Two bosons in a box with two barriers, in one dimension

Two bosons (ħ = m = 1) move in the continuum between hard walls at x = ±5, in the potential v(x) = 2χ[−1.75, −1.25] + χ[1.25, 1.75], where χ is 1 on its interval and 0 elsewhere. They have the Gaussian repulsion w(r) = 2 exp(−4r²). E is the lowest level, and E′ the second level.

Bounds, including those on one-particle levels and Onsager's cost, are rounded outwards (lower ones down, upper ones up). Tabulated gaps come from the printed numbers.

The lowest one-particle levels are:
orbital | free wavenumber | energy to first order in v | certified at least
1 | (1/10)π | 0.0493 + 0.2378 | 0.2087
2 | (1/5)π | 0.1974 + 0.1956 | 0.3197
3 | (3/10)π | 0.4441 + 0.0126 | 0.4583
4 | (2/5)π | 0.7896 + 0.2635 | 1.0506
Dropping w gives E ≥ 2 × 0.2087 = 0.4174.

Onsager: w is positive definite, so the two particles with countercharges 0.1 and 0.2 at −2.5 and 2.5 have energy ≥ 0, self-terms included. In place of their repulsion, v gains 0.1w(|x + 2.5|) + 0.2w(|x − 2.5|), at a cost of ½(2 + 0.1² + 0.2²)w(0) + 0.02w(5) ≤ 2.051. The new levels give E ≥ 2 × 0.265 − 2.051 = −1.521, worse than dropping w.

A preliminary trial state gives E ≤ 0.52. Bazley's inequality w ≥ P[P(w + c)⁻¹P]⁻¹P − c holds for any projection P and shift c > 0. If P keeps the orbital products with energy under the cutoff 0.52 + c, all others stay at or above 0.52, and a finite matrix gives the bound. For the orbitals (1,1) alone, ⟨w⟩ ≈ 0.278 would become 1/7.489 − 0.1 ≈ 0.034 at c = 0.1. The cutoff 0.62 keeps (1,1) and (1,2), where 1/(w + 0.1) ≈ [[7.489, 0.773], [0.773, 7.892]]. From unrounded entries and orbital energies, H becomes [[0.452, −0.013], [−0.013, 0.557]], which gives 0.450. The best trial state's main configurations in the first eight orbitals have these uncertified weights.
orbitals | energy | in that matrix's lowest state | in the best trial state
(1,1) | 2 × 0.2087 = 0.4174 | 0.9846 | 0.6394
(1,2) | 0.2087 + 0.3197 = 0.5284 | 0.0154 | 0.1975
(2,2) | 2 × 0.3197 = 0.6394 | left out | 0.0857
(1,3) | 0.2087 + 0.4583 = 0.6670 | left out | 0.0468
(3,3) | 2 × 0.4583 = 0.9166 | left out | 0.0228
(2,3) | 0.3197 + 0.4583 = 0.7780 | left out | 0.0039
(4,4) | 2 × 1.0506 = 2.1012 | left out | 0.0011
all others | – | under 0.0005 | 0.0028

Rayleigh–Ritz gives upper bounds, and gaps are relative to w's effect, 0.0957.
c | cutoff | states | lower | upper | gap | time
0.1 | 0.62 | 2 | 0.45 | 0.64 | 199% | 30 ms
1 | 1.52 | 9 | 0.504 | 0.519 | 16% | 30 ms
3 | 3.52 | 24 | 0.5115 | 0.5152 | 3.9% | 30 ms
10 | 10.52 | 81 | 0.51294 | 0.51323 | 0.30% | 40 ms
30 | 30.52 | 237 | 0.513018 | 0.513076 | 0.061% | 90 ms
At the fixed cutoff 10.52, c = 0.5 gives 0.51041, c = 5 gives 0.51274, c = 10 gives 0.51294 and c = 11 gives only the omitted states' 10.52 − 11 = −0.48. Altogether 0.513018 ≤ E ≤ 0.513076. Even without w, the enclosures of the orbital energies would leave a gap of 5.2×10⁻⁵.

The same method encloses the other states.
state | bound without w | main orbitals and weight | lower | upper | minus E
second level | 0.5284 | (1,2), 58% | 0.630305 | 0.630344 | [0.117229, 0.117326]
third level | 0.6394 | (2,2), 48% | 0.751780 | 0.751828 | [0.238704, 0.238810]

Other repulsions give:
w | E | E′ − E
0.2 exp(−4r²) | [0.44211, 0.44217] | [0.10670, 0.10681]
0.5 exp(−4r²) | [0.46820, 0.46826] | [0.10309, 0.10321]
exp(−4r²) | [0.49289, 0.49296] | [0.10519, 0.10531]
3 exp(−4r²) | [0.52110, 0.52117] | [0.12668, 0.12679]